Rydberg blockade on a 17-site patch of the square lattice, at detuning Δ = 0

17 atoms sit on a square grid of spacing 1 (dots are empty):
  .  1  .  2  .
  3  4  5  6  7
  .  8  9 10  .
 11 12 13 14 15
  . 16  . 17  .
A radius of 1.6 blockades 40 pairs. No such pair may be doubly excited. In units of half the Rabi frequency, H = −Σ σˣᵢ − Δk on the allowed configurations, where k counts excited atoms and Δ = 0. Bound the lowest energy E₀.

Bounds, including those on Hψ/ψ, ⟨k⟩ and the cliques' levels, are rounded outwards (lower ones down, upper ones up). Widths come from the printed bounds.

Keeping the blockade only inside the cliques {1,3}, {2,6,7}, {4,5,8,9}, {10,13}, {11,12,16}, {14,15,17} enlarges the space, which can only lower the energy. Each clique is then a superatom whose drive grows as √size, with lowest level −√4 = −2, −√3 > −1.733 and −√2 > −1.415, so E₀ ≥ −2 − 3×1.733 − 2×1.415 = −10.029.

Off-diagonal elements are ≤ 0, so E₀ ≥ min Hψ/ψ for any ψ > 0 (Barta). The N(k) configurations with k excitations leave at most F(k) atoms free to be excited. Take ψ = 0.59ᵏ. Then Hψ/ψ (last column) is lowest for an excited set that leaves the most free:
k | N | such a set | its free atoms | F | −k/0.59 − 0.59F ≥
0 | 1 | {} | {1…17} | 17 | −10.03
1 | 17 | {1} | {2,6…17} | 13 | −9.37
2 | 96 | {1,2} | {8…17} | 10 | −9.29
3 | 228 | {1,8,16} | {2,6,7,10,14,15,17} | 7 | −9.22
4 | 221 | {1,2,8,16} | {10,14,15,17} | 4 | −9.14
5 | 60 | {1,2,8,10,16} | {17} | 1 | −9.07
6 | 2 | {1,2,8,10,16,17} | {} | 0 | −10.17
So this ψ gives E₀ ≥ −10.17. From above, ψ = 0.5ᵏ weights the rows by N×0.25ᵏ ≈ 1, 4.25, 6, 3.56, 0.863, 0.0586, 0.000488. The unrounded weights give ⟨k⟩ ≥ 1.950, so E₀ ≤ −(2/0.5)⟨k⟩ ≤ −7.80.

Now let ψ be any function of k. Barta gives E₀ ≥ −9.26 if every ratio r(k) = ψ(k+1)/ψ(k) has F(k)r(k) ≤ 9.26 − k/r(k−1). Rounding each down:
  r(0) = 9.26/17 → 0.544
  r(1) = (9.26 − 1/0.544)/13 → 0.57
  r(2) = (9.26 − 2/0.57)/10 → 0.575
  r(3) = (9.26 − 3/0.575)/7 → 0.577
  r(4) = (9.26 − 4/0.577)/4 → 0.581
  r(5) = (9.26 − 5/0.581)/1 → 0.654
and finally 9.26 − 6/0.654 ≈ 0.086 ≥ 0. This is a tridiagonal eigenproblem with squared off-diagonals (k+1)F(k) = 17, 26, 30, 28, 20, 6. Rayleigh's upper bound replaces F(k) by its mean (k+1)N(k+1)/N(k), giving 17, 2²×96/17 ≈ 22.6, 3²×228/96 ≈ 21.4, 4²×221/228 ≈ 15.5, 5²×60/221 ≈ 6.79, 6²×2/60 ≈ 1.20.

Or each excited atom brings its own factor:
atoms | neighbours | factor | true occupation ≈
1, 2, 3, 7, 11, 15, 16, 17 | 1: {3,4,5} | 0.64 | 0.18
4, 6, 12, 14 | 4: {1,3,5,8,9} | 0.42 | 0.08
5, 8, 10, 13 | 5: {1,2,4,6,8,9,10} | 0.61 | 0.07
9 | 9: {4,5,6,8,10,12,13,14} | 0.3 | 0.08
Of the 625 configurations, none is worse than the first of these three:
  {1,2,9,11,15} excited, none free: −4/0.64 − 1/0.3 ≥ −9.584
  none excited, all free: −8×0.64 − 4×0.42 − 4×0.61 − 0.3 ≥ −9.540
  {3,5,7,11,13,15} excited, none free: −4/0.64 − 2/0.61 ≥ −9.529
So E₀ ≥ −9.584, against −10.17 with one factor.

Barta's and Rayleigh's bounds, each optimized separately, with parameters counted after symmetry and widths relative to the 7.9803 that driving provably gains:
  ψ(k), from the two tridiagonal eigenvalues (6 parameters): [−9.2557, −7.8231], 18%
  a factor per excited atom (4 parameters): [−9.5364, −7.9366], 20%
  × a function of k (9 parameters): [−8.8175, −7.9446], 11%
  × a factor per free atom (13 parameters): [−8.1193, −7.9779], 1.8%
  × pair factors at distance 2 in the blockade graph (20 parameters): [−8.0935, −7.9783], 1.4%
  eigenvector (all 625 configurations): [−7.9804, −7.9803]

Elsewhere ψ(k) gives [−3.56, −3.35] at Δ = −4, [−16.15, −13.62] at Δ = 2 and [−120.31, −120.06] at Δ = 20. For large Δ the ends approach −6Δ − 6/Δ and −6Δ − 1.20/Δ.